Casimir bounds for Cr₁₂Fe₂ as a hexacapped hexagonal bipyramid

Sites 1…12 are Cr³⁺ (s = 3/2); sites 13, 14 are Fe³⁺ (s = 5/2). H = Σ J Sᵢ·Sⱼ over 36 bonds (model values, cm⁻¹):
J = 30 on 1–13, 1–14, 2–13, 2–14, 3–13, 3–14, 4–13, 4–14, 5–13, 5–14, 6–13, 6–14
J = 10 on 7–13, 8–14, 9–13, 10–14, 11–13, 12–14
J = 6 on the path 1–2–…–6, 1–6, 1–7, 1–12, 2–7, 2–8, 3–8, 3–9, 4–9, 4–10, 5–10, 5–11, 6–11, 6–12
Bound E₀, the lowest of its 6.0×10⁸ energies, by splitting H into solvable pieces.

Bounds are rounded outwards (lower ones down, upper ones up). Gaps, the slack and its shares come from the printed numbers.

If H is a sum of pieces, E₀ is at least the sum of their lowest eigenvalues. S(A) sums the spins on the sites A, so S(A)² = Σ s(s+1) + 2Σ Sᵢ·Sⱼ. Two such spins of sizes a and b, coupled to c (written a ⊗ b → c), have S(A)·S(B) = [c(c+1) − a(a+1) − b(b+1)]/2. Images are under the 12 symmetries generated by (2 6)(3 5)(7 12)(8 11)(9 10)(13 14) and (1 2)(3 6)(4 5)(8 12)(9 11).

Minimizing each bond, E₀ ≥ −18×6×(3/2)×(3/2 + 1) − 12×30×(3/2)×(5/2 + 1) − 6×10×(3/2)×(5/2 + 1) = −2610. That would need S₁₃·S(1…7,9,11) = −9×5.25 = −47.25, below its minimum −36.25.

A star is a site with some of its neighbours. A linear program shares the couplings among stars:
  3 S₁₃·S(1…7,9,11) ≥ −3×(5/2)×(27/2 + 1) = −108.75; likewise S₁₄·S(1…6,8,10,12)
  7 S₁₃·S(1…7) ≥ −7×(5/2)×(21/2 + 1) = −201.25 [6 images]
  3 S₁·S(2,7,12,13,14) ≥ −3×(3/2)×(19/2 + 1) = −47.25 [12 images]
Pairs in several pieces get their full J: 2×3 = 6 on 1–2, 1–7; 3×7 + 3×3 = 30 on 1–13; 7 + 3 = 10 on 7–13 (and pairs equivalent by symmetry). So E₀ ≥ −2×108.75 − 6×201.25 − 12×47.25 = −1992. No weights do better: ⟨Sᵢ·Sⱼ⟩ = −2.25 on 1–2; −31/12 on 1–7; −25/6 on 1–13; −3.75 on 7–13 (and images) obeys all such inequalities at this energy. But it makes S(1,2,7,13)² = 20 + 2×(−2.25 − 2×31/12 − 2×25/6 − 3.75) = −19, below its minimum 0.

Adding triangles and tetrahedra:
  4 S₁₃·S(1…7) ≥ −4×(5/2)×(21/2 + 1) = −115 [6 images]
  12 S₁₃·S(1…6) ≥ −12×(5/2)×(9 + 1) = −300; likewise S₁₄·S(1…6)
  3 S(1,2,7,13)² ≥ 0 [6 images]
Pairs in several pieces get their full J: 12 + 6 + 3×4 = 30 on 1–13; 6 + 4 = 10 on 7–13 (and pairs equivalent by symmetry). Subtract the squares' s(s+1) terms, 18×8.75 + 54×3.75 = 360. So E₀ ≥ −6×115 − 2×300 − 360 = −1650. Bicliques such as S(13,14)·S(1…6) gain nothing.

S(A)², S(B)² and S(A)·S(B) commute, so mixed pieces are solvable too, bonded or not:
  10 S₁₃·S(1…7) + 1.2 S(1…7)² is least at 5/2 ⊗ 19/2 → 7: 10×(−26.25) + 1.2×99.75 = −142.8 [6 images]
  −2.4 S(1,2)·S(3,4,9) − 1.8 S(1,2)² + 0.9 S(3,4,9)² is least at 3 ⊗ 7/2 → 13/2: −2.4×10.5 − 1.8×12 + 0.9×15.75 = −32.625 [12 images]
  −4.8 S₁·S₃ ≥ −4.8×(3/2)×(3/2) = −10.8; likewise S₁·S₅, S₂·S₄, S₂·S₆, S₃·S₅ and S₄·S₆
  −4.8 S₁·S₄ ≥ −4.8×(3/2)×(3/2) = −10.8; likewise S₂·S₅ and S₃·S₆
Pairs in several pieces get their full J: 6×2.4 + 2×1.8 − 2×2.4 − 2×3.6 = 6 on 1–2; 6×2.4 − 4×2.4 − 4.8 = 0 on 1–3, 1–4; 2.4 + 2×1.8 = 6 on 1–7; 2.4 − 2.4 = 0 on 1–8, 1–9; 3×10 = 30 on 1–13 (and pairs equivalent by symmetry). Subtract the squares' s(s+1) terms, 39.6×3.75 = 148.5. So E₀ ≥ −6×142.8 − 12×32.625 − 6×10.8 − 3×10.8 − 148.5 = −1494.

Any state's mean energy bounds E₀ from above. A collinear state with 13, 14 down frustrates 18 bonds and gives −12×112.5 − 6×37.5 + 18×13.5 = −1332. In a coupled state Sᵢ acts as gᵢS(A) (projection theorem), with g = 1 at first. Joining A to B adds the energy K times the product S(A)·S(B), where K = Σ J gᵢgⱼ over the bonds between them:
  Align S(1…6) to 9: g = 1/6, inner bonds 6×6×2.25 = 81.
  Align S(7…12) to 9: g = 1/6.
  Align S(13,14) to 5: g = 1/2.
  S(1…6) with S(13,14), 9 ⊗ 5 → 4: product (20 − 90 − 30)/2 = −50, K = 12×30×(1/6)×(1/2) = 30, energy −1500; g scales by (90 − 50)/20 = 2 and −1.
  S(1…6,13,14) with S(7…12), 4 ⊗ 9 → 13: product (182 − 20 − 90)/2 = 36, K = 12×6×(1/6)×(1/3) + 6×10×(−1/2)×(1/6) = −1, energy −36.
So E₀ ≤ 81 − 1500 − 36 = −1455, with S = 13.

method | certified E₀ | relative gap to −1467.31
36 bonds | ≥ −2610.0 | 78%
+ 1370 stars | ≥ −1992.0 | 36%
+ 36 triangles and tetrahedra | ≥ −1650.0 | 12%
+ 129 bicliques | ≥ −1650.0 | 12%
27 pieces as above | ≥ −1494.0 | 1.8%
SDP, ⟨O†O⟩ ≥ 0 for O linear in the spins (13 moments, <0.1 s) | ≥ −2000.9 | 36%
SDP, O quadratic (412 moments, 0.5 s) | ≥ −1467.60 | 0.020%
collinear | ≤ −1332.0 | 9.2%
coupled | ≤ −1455.0 | 0.84%
matrix-product state (80 multiplets kept, S = 13, 3 s) | ≤ −1467.31 | 0

Uncertified ⟨Sᵢ·Sⱼ⟩, averaged over images, in the matrix-product state (coupled state in brackets): 2.25 (2.25) on 1–2, 2.14 (2.00) on 1–7, −4.14 (−4.17) on 1–13, −3.54 (−3.00) on 7–13. The last split's slack, −1467.31 + 1494 = 26.69, divides among its pieces by how far their means in that state (from unrounded correlations) exceed their minima:
piece | mean | minimum | share with images
10 S₁₃·S(1…7) + 1.2 S(1…7)² | −140.42 | −142.8 | 54%
−2.4 S(1,2)·S(3,4,9) − 1.8 S(1,2)² + 0.9 S(3,4,9)² | −31.59 | −32.625 | 47%
−4.8 S₁·S₃ | −10.79999 | −10.8 | <0.5%
−4.8 S₁·S₄ | −10.79999 | −10.8 | <0.5%
Rounding makes the shares total 101%.